A sum of squares for free fermions on a star with six arms

The c are fermion operators, and n = c†c. There are N particles. Enclose the lowest eigenvalue E₀ of
  (a) H = −3n₁ − (2c†₁c₂ + 2c†₁c₃ + 2c†₁c₄ + 2c†₁c₅ + 2c†₁c₆ + 2c†₁c₇ + h.c.); N = 2
  (b) H = −(c†₁c₂ + c†₁c₃ + c†₁c₄ + c†₁c₅ + c†₁c₆ + c†₁c₇ + h.c.); N = 2

Bounds are rounded outwards (lower ones down, upper ones up). Unless stated otherwise, percentages come from the rounded numbers as printed.

(a) The aim is to write the energy as a constant plus squares A†A, whose means cannot be negative. H is unchanged by complex conjugation and the site permutations (2 3 4 5 6 7) and (2 3). Average the ground state over the group that these generate, and write ≃ between operators that then have equal means. Then H ≃ −3n₁ − 24c†₁c₂. Take
  A₁ = 3c₁ − 2c₂ − 2c₃ − 2c₄ − 2c₅ − 2c₆ − 2c₇
    A₁†A₁ = 9n₁ + 4n₂ + 4n₃ + 4n₄ + 4n₅ + 4n₆ + 4n₇ − (6c†₁c₂ + 6c†₁c₃ + 6c†₁c₄ + 6c†₁c₅ + 6c†₁c₆ + 6c†₁c₇ − 4c†₂c₃ − 4c†₂c₄ − 4c†₂c₅ − 4c†₂c₆ − 4c†₂c₇ − 4c†₃c₄ − 4c†₃c₅ − 4c†₃c₆ − 4c†₃c₇ − 4c†₄c₅ − 4c†₄c₆ − 4c†₄c₇ − 4c†₅c₆ − 4c†₅c₇ − 4c†₆c₇ + h.c.) ≃ 9n₁ + 24n₂ − 72c†₁c₂ + 120c†₂c₃
  A₂ = 3c†₁ + c†₂ + c†₃ + c†₄ + c†₅ + c†₆ + c†₇
    A₂†A₂ = 15 − 9n₁ − n₂ − n₃ − n₄ − n₅ − n₆ − n₇ − (3c†₁c₂ + 3c†₁c₃ + 3c†₁c₄ + 3c†₁c₅ + 3c†₁c₆ + 3c†₁c₇ + c†₂c₃ + c†₂c₄ + c†₂c₅ + c†₂c₆ + c†₂c₇ + c†₃c₄ + c†₃c₅ + c†₃c₆ + c†₃c₇ + c†₄c₅ + c†₄c₆ + c†₄c₇ + c†₅c₆ + c†₅c₇ + c†₆c₇ + h.c.) ≃ 15 − 9n₁ − 6n₂ − 36c†₁c₂ − 30c†₂c₃
Let W = A₁†A₁ + 4A₂†A₂, and compare it with the energy term by term:
operator | coefficient in W | in 9H
c†₁c₂ | −72 + 4·(−36) = −216 | −216
n₁ | 9 + 4·(−9) = −27 | −27
n₂ | 24 + 4·(−6) = 0 | 0
c†₂c₃ | 120 + 4·(−30) = 0 | 0
1 | 4·15 = 60 | 0
So 9H ≃ W − 60. As ⟨W⟩ ≥ 0, E₀ ≥ −20/3 ≥ −6.6667.

For an upper bound, fill the orthogonal orbitals (3, 2, 0, 0, 4, 0, −1) and (2, 0, 1, 1, −1, 1, 2). Then γᵢⱼ = ⟨c†ᵢcⱼ⟩ is the sum of vᵢvⱼ/|v|² over the orbitals v, so γ₁₁ = 19/30, γ₂₂ = 2/15, γ₃₃ = γ₄₄ = γ₆₆ = 1/12, γ₅₅ = 37/60, γ₇₇ = 11/30, γ₁₂ = 1/5, γ₁₃ = γ₁₄ = γ₁₆ = 1/6, γ₁₅ = γ₁₇ = 7/30. This gives −4·(1/5) − 12·(1/6) − 8·(7/30) = −14/3 from the hopping and −3·(19/30) = −19/10 from the site terms. So ⟨H⟩ = −197/30 ≤ −6.5666.

Hence −6.6667 ≤ E₀ ≤ −6.5666, a gap of 2.1% of the energy that the trial state gains by hopping (4.667). Numerically (uncertified) E₀ ≈ −6.6235, so the upper bound has 57% of the slack. Of the unrounded lower bound's slack in the ground state, in shares rounded to add up, the squares in turn hold 65%, 35%.

(b) Average as before. Then H ≃ −12c†₁c₂. Take
  A₁ = 5c₁ − 2c₂ − 2c₃ − 2c₄ − 2c₅ − 2c₆ − 2c₇
    A₁†A₁ = 25n₁ + 4n₂ + 4n₃ + 4n₄ + 4n₅ + 4n₆ + 4n₇ − (10c†₁c₂ + 10c†₁c₃ + 10c†₁c₄ + 10c†₁c₅ + 10c†₁c₆ + 10c†₁c₇ − 4c†₂c₃ − 4c†₂c₄ − 4c†₂c₅ − 4c†₂c₆ − 4c†₂c₇ − 4c†₃c₄ − 4c†₃c₅ − 4c†₃c₆ − 4c†₃c₇ − 4c†₄c₅ − 4c†₄c₆ − 4c†₄c₇ − 4c†₅c₆ − 4c†₅c₇ − 4c†₆c₇ + h.c.) ≃ 25n₁ + 24n₂ − 120c†₁c₂ + 120c†₂c₃
  A₂ = 5c†₁ + 2c†₂ + 2c†₃ + 2c†₄ + 2c†₅ + 2c†₆ + 2c†₇
    A₂†A₂ = 49 − 25n₁ − 4n₂ − 4n₃ − 4n₄ − 4n₅ − 4n₆ − 4n₇ − (10c†₁c₂ + 10c†₁c₃ + 10c†₁c₄ + 10c†₁c₅ + 10c†₁c₆ + 10c†₁c₇ + 4c†₂c₃ + 4c†₂c₄ + 4c†₂c₅ + 4c†₂c₆ + 4c†₂c₇ + 4c†₃c₄ + 4c†₃c₅ + 4c†₃c₆ + 4c†₃c₇ + 4c†₄c₅ + 4c†₄c₆ + 4c†₄c₇ + 4c†₅c₆ + 4c†₅c₇ + 4c†₆c₇ + h.c.) ≃ 49 − 25n₁ − 24n₂ − 120c†₁c₂ − 120c†₂c₃
Let W = A₁†A₁ + A₂†A₂:
operator | in W | in 20H
c†₁c₂ | −120 − 120 = −240 | −240
n₁ | 25 − 25 = 0 | 0
n₂ | 24 − 24 = 0 | 0
c†₂c₃ | 120 − 120 = 0 | 0
1 | 49 | 0
So 20H ≃ W − 49. Thus E₀ ≥ −2.45.

For an upper bound, fill the orthogonal orbitals (3, 1, 2, 2, 1, 1, 0) and (1, 2, −1, −2, 1, 0, 3). Then γ₁₁ = 1/2, γ₂₂ = γ₃₃ = γ₁₂ = γ₁₃ = 1/4, γ₄₄ = 2/5, γ₅₅ = 1/10, γ₆₆ = 1/20, γ₇₇ = 9/20, γ₁₄ = γ₁₅ = 1/5, γ₁₆ = γ₁₇ = 3/20. This gives −4·(1/4) − 4·(1/5) − 4·(3/20) = −12/5 from the hopping. So ⟨H⟩ = −12/5 = −2.4.

Hence −2.45 ≤ E₀ ≤ −2.4, a gap of 2.1% of the energy that the trial state gains by hopping (2.4). Numerically E₀ ≈ −2.4495, so the upper bound has 99% of the slack. The squares hold 50%, 50%.